Proving Temple's hypothesis for ¹A₁, ³A₁ and ³B₂ in two electrons on charges 1/2, 1, 1/2 and 1/2 (60° rhombus, R = 3 bohr)

Two electrons move in the continuum around fixed point charges: X(1), X(2), X(3) and X(4) go round a rhombus of side R, whose angle at X(1) is 60°, where R = 3. In atomic units Ĥ = h₁ + h₂ + 1/r₁₂, with h = −∇²/2 − (1/2)/r_X(1) − 1/r_X(2) − (1/2)/r_X(3) − (1/2)/r_X(4). Energies omit the Coulomb energy among the centres, 2·(1/4)/3 + 3·(1/2)/3 + (1/4)/5.196 ≈ 0.715. The point group is C2v, with X(1) at (0, 2.60, −0.30), X(2) at (0, 0, 1.20), X(3) at (0, −2.60, −0.30) and X(4) at (0, 0, −1.80). In each of the sectors ¹A₁ (totally symmetric), ³A₁ and ³B₂ (transforming like y), the levels are E₀ ≤ E₁ ≤ …, with each multiplet counted once. How much repulsion must a bound on E₁ keep for Temple's inequality to bound E₀?

Bounds are rounded outwards (lower ones and ρ down, upper ones up). Gaps and widths come from the printed numbers, and the gaps are rounded up.

For a normalized ψ of K symmetrized correlated Gaussians, λ = ⟨Ĥ⟩ is an upper bound and r = (Ĥ − λ)ψ is the residual. If λ < ρ ≤ E₁, then (Ĥ − E₀)(Ĥ − ρ) ≥ 0, which gives Temple's E₀ ≥ λ − ‖r‖²/(ρ − λ). Even with half its kinetic energy, h is certified to stay above −1.6. So with T the electrons' kinetic energy and any s > 0, Ĥ + c ≥ (T + s)/2 for c = 3.2 + s/2. Dividing the product by Ĥ + c discounts the residual's short wavelengths, and gives the weighted bound E₀ ≥ λ − μ(ρ + c)/(ρ − λ) for a certified μ ≥ 2⟨r|(T + s)⁻¹|r⟩. Both norms are rounded up far enough to cover the rounding of λ.

The states of h below −0.153 are counted by the eigenvalues above 1 of its Birman–Schwinger kernel. Expanding that in 1540 Sturmians, with a bound on the rest, shows that eigenvalue number 30 is at most 0.972, so there are only 29: 12×a₁ + 7×b₂ + 7×b₁ + 3×a₂. Gaussian orbitals |i⟩ approximate those, and 4×a₁ + 2×b₂ + a₂ + 2×b₁ more allow for correlation. Bounds on their residuals prove h ≥ Σ eᵢ|i⟩⟨i| − 0.153(1 − P), where P projects on all 38. These are the main ones used below, with their radius about the centre of charge, their mean inverse distance from each kind of centre (which shows where they sit) and their e:

orbital | √⟨r²⟩ | ⟨1/r_X(1)⟩ | ⟨1/r_X(2)⟩ | ⟨1/r_X(4)⟩ | e
1a₁ | 1.90 | 0.36 | 0.94 | 0.40 | −1.0235
2a₁ | 2.75 | 0.34 | 0.50 | 0.59 | −0.6689
1b₂ | 3.12 | 0.47 | 0.36 | 0.33 | −0.6361
3a₁ | 4.1 | 0.35 | 0.34 | 0.32 | −0.4600
4a₁ | 4.6 | 0.27 | 0.29 | 0.28 | −0.3818
2b₂ | 4.7 | 0.26 | 0.27 | 0.25 | −0.3461
5a₁ | 5.3 | 0.21 | 0.26 | 0.25 | −0.3156
6a₁ | 5.9 | 0.19 | 0.23 | 0.25 | −0.3068
3b₂ | 6.6 | 0.21 | 0.20 | 0.18 | −0.2925
7a₁ | 8.2 | 0.16 | 0.18 | 0.15 | −0.2351
4b₂ | 6.9 | 0.19 | 0.18 | 0.18 | −0.2113
5b₂ | 8.9 | 0.15 | 0.15 | 0.15 | −0.1930
6b₂ | 8.2 | 0.15 | 0.15 | 0.15 | −0.1923

Without repulsion a configuration has its bare energy, the sum of its e. A state with an electron outside P is only known to lie above −1.0235 − 0.153 = −1.1765, a ceiling on every bound from these orbitals. Bazley's projection restores part of the repulsion: by Cauchy–Schwarz, 1/r₁₂ is at least the operator that is (Q r₁₂ Q)⁻¹ on a set Q of configurations and 0 elsewhere, so that replacement lowers every level. A bound is set either by an eigenvalue of the matrix inside Q or by something left outside. Q starts from the lowest two configurations. Each later step adds the lowest one outside if that holds the bound down, and otherwise the one that gains most at that step. The first few give a certificate: with their bare energies D on a diagonal and a rounded matrix M ≥ Q r₁₂ Q, completing squares in D + M⁻¹ − x leaves as many negative ones as there are eigenvalues below x. That is done with the exact M⁻¹ and shown rounded, without terms under 0.0005, and rounding M and x can leave it a little below the table's row for the same configurations. The conclusions use each table's last row, and not these short certificates. Each table also shows how far below λ the two bounds on E₀ fall with that ρ, rounded up.

¹A₁ has 16·17/2 (a₁⊗a₁) + 9·10/2 (b₂⊗b₂) + 9·10/2 (b₁⊗b₁) + 4·5/2 (a₂⊗a₂) = 236 configurations. With K = 256 (110 s), λ = −1.5677516, ‖r‖² = 0.00426, s = 1, c = 3.7 and μ = 1.52×10⁻⁶.

added to Q | its bare energy | ρ set by | ρ | ρ − λ | Temple gap | weighted gap
nothing |  | 1a₁ 2a₁ | −1.693 | −0.1252484 | no bound | no bound
(1a₁)² | −1.0235 − 1.0235 = −2.0470 | Q's matrix | −1.603 | −0.0352484 | no bound | no bound
1a₁ 2a₁ | −1.0235 − 0.6689 = −1.6924 | 1a₁ 3a₁ | −1.484 | 0.0837516 | 0.0509 | 0.0000403
1a₁ 3a₁ | −1.0235 − 0.4600 = −1.4835 | 1a₁ 4a₁ | −1.406 | 0.1617516 | 0.0264 | 0.0000216
1a₁ 4a₁ | −1.0235 − 0.3818 = −1.4053 | 1a₁ 5a₁ | −1.340 | 0.2277516 | 0.0188 | 0.0000158
1a₁ 5a₁ | −1.0235 − 0.3156 = −1.3391 | (2a₁)² | −1.338 | 0.2297516 | 0.0186 | 0.0000157
(2a₁)² | −0.6689 − 0.6689 = −1.3378 | 1a₁ 6a₁ | −1.331 | 0.2367516 | 0.0180 | 0.0000153
all 236 |  | Q's matrix | −1.300 | 0.2677516 | 0.0160 | 0.0000137

In this order it takes two configurations to lift ρ above λ. For the first three, with x = −1.315:

rows of M | rows of M⁻¹, to four decimals | diagonal of D + M⁻¹ − x
2.26  −0.49  −0.50 | 0.4715  0.0772  0.0556 | −0.2605
−0.49  2.90  0.13 | 0.0772  0.3580  −0.0020 | −0.0194
−0.50  0.13  4.06 | 0.0556  −0.0020  0.2532 | 0.0847

The quadratic form is about −0.260(v₁ − 0.296v₂ − 0.213v₃)² + 0.0966(v₃ + 0.150v₂)² + 0.0012v₂². Outside Q nothing is below 1a₁ 4a₁ at −1.4053, so E₁ ≥ −1.4053.

³A₁ has 16·15/2 (a₁⊗a₁) + 9·8/2 (b₂⊗b₂) + 9·8/2 (b₁⊗b₁) + 4·3/2 (a₂⊗a₂) = 198 configurations. With K = 256 (96 s), λ = −1.3951635, ‖r‖² = 0.00520, s = 1, c = 3.7 and μ = 3.51×10⁻⁶.

added to Q | its bare energy | ρ set by | ρ | ρ − λ | Temple gap | weighted gap
nothing |  | 1a₁ 3a₁ | −1.484 | −0.0888365 | no bound | no bound
1a₁ 2a₁ | −1.0235 − 0.6689 = −1.6924 | Q's matrix | −1.414 | −0.0188365 | no bound | no bound
1a₁ 3a₁ | −1.0235 − 0.4600 = −1.4835 | 1a₁ 4a₁ | −1.406 | −0.0108365 | no bound | no bound
1a₁ 4a₁ | −1.0235 − 0.3818 = −1.4053 | 1a₁ 5a₁ | −1.340 | 0.0551635 | 0.0943 | 0.0001502
1a₁ 5a₁ | −1.0235 − 0.3156 = −1.3391 | 1a₁ 6a₁ | −1.331 | 0.0641635 | 0.0811 | 0.0001296
1a₁ 6a₁ | −1.0235 − 0.3068 = −1.3303 | 1a₁ 7a₁ | −1.259 | 0.1361635 | 0.0382 | 0.0000630
1a₁ 7a₁ | −1.0235 − 0.2351 = −1.2586 | Q's matrix | −1.246 | 0.1491635 | 0.0349 | 0.0000578
all 198 |  | Q's matrix | −1.240 | 0.1551635 | 0.0336 | 0.0000557

In this order it takes three configurations to lift ρ above λ. For the first three, with x = −1.246:

rows of M | rows of M⁻¹, to four decimals | diagonal of D + M⁻¹ − x
3.60  −0.07  −0.25 | 0.2789  0.0041  0.0150 | −0.1675
−0.07  4.19  0.17 | 0.0041  0.2391  −0.0086 | 0.0016
−0.25  0.17  4.61 | 0.0150  −0.0086  0.2180 | 0.0587

The quadratic form is about −0.168(v₁ − 0.024v₂ − 0.089v₃)² + 0.0601(v₃ − 0.137v₂)² + 0.0005v₂². Outside Q nothing is below 1a₁ 5a₁ at −1.3391, so E₁ ≥ −1.3391.

³B₂ has 16·9 (a₁⊗b₂) + 9·4 (b₁⊗a₂) = 180 configurations. With K = 256 (87 s), λ = −1.3720622, ‖r‖² = 0.00384, s = 1, c = 3.7 and μ = 1.56×10⁻⁶.

added to Q | its bare energy | ρ set by | ρ | ρ − λ | Temple gap | weighted gap
nothing |  | 1a₁ 2b₂ | −1.370 | 0.0020622 | 1.87 | 0.0017626
1a₁ 1b₂ | −1.0235 − 0.6361 = −1.6596 | 1a₁ 2b₂ | −1.370 | 0.0020622 | 1.87 | 0.0017626
1a₁ 2b₂ | −1.0235 − 0.3461 = −1.3696 | 1a₁ 3b₂ | −1.316 | 0.0560622 | 0.0685 | 0.0000664
1a₁ 3b₂ | −1.0235 − 0.2925 = −1.3160 | 2a₁ 1b₂ | −1.305 | 0.0670622 | 0.0573 | 0.0000558
2a₁ 1b₂ | −0.6689 − 0.6361 = −1.3050 | 1a₁ 4b₂ | −1.235 | 0.1370622 | 0.0281 | 0.0000281
1a₁ 4b₂ | −1.0235 − 0.2113 = −1.2348 | 1a₁ 5b₂ | −1.217 | 0.1550622 | 0.0248 | 0.0000250
1a₁ 5b₂ | −1.0235 − 0.1930 = −1.2165 | 1a₁ 6b₂ | −1.216 | 0.1560622 | 0.0247 | 0.0000249
all 180 |  | ceiling | −1.177 | 0.1950622 | 0.0197 | 0.0000202

Dropping the repulsion already gives ρ > λ. For the first three, with x = −1.16:

rows of M | rows of M⁻¹, to four decimals | diagonal of D + M⁻¹ − x
3.71  −0.22  −0.66 | 0.2752  0.0118  0.0278 | −0.2244
−0.22  4.72  0.17 | 0.0118  0.2126  −0.0044 | 0.0030
−0.66  0.17  6.45 | 0.0278  −0.0044  0.1580 | 0.0020

The quadratic form is about −0.224(v₁ − 0.053v₂ − 0.124v₃)² + 0.0055(v₃ − 0.536v₂)² + 0.0020v₂². Outside Q nothing is below 2a₁ 1b₂ at −1.3050, so E₁ ≥ −1.305.

Below, E₀ is enclosed by λ and the smallest gap. Separate Ritz calculations bound E₁ from above. The width of E₀'s enclosure is given relative to the ionization energy (the ion's ground energy, from a separate trial function, less this level's upper bound: −1.023 + 1.567 = 0.544 for ¹A₁, −1.023 + 1.395 = 0.372 for ³A₁, −1.023 + 1.372 = 0.349 for ³B₂).

sector | leading configurations of E₀ → E₁ (uncertified) | E₀ | width | E₁ | E₁ − E₀
¹A₁ | (1a₁)² (81%) → 1a₁ 2a₁ (62%) | [−1.5677653, −1.5677516] | 0.0025% | [−1.3, −1.284] | [0.267, 0.284]
³A₁ | 1a₁ 2a₁ (95%) → 1a₁ 3a₁ (84%) | [−1.3952192, −1.3951635] | 0.015% | [−1.24, −1.234] | [0.155, 0.162]
³B₂ | 1a₁ 1b₂ (94%) → not identified | [−1.3720824, −1.3720622] | 0.0058% | [−1.177, −1.159] | [0.195, 0.214]

The second Ritz value of ψ's Gaussians, −1.150 in ³B₂, is above E₁ and would be a false ρ. The lowest triplet is ³A₁, as the same methods give ³B₂ ≥ −1.3720824, ³B₁ ≥ −1.2547 and at least −1.1765 in every other sector.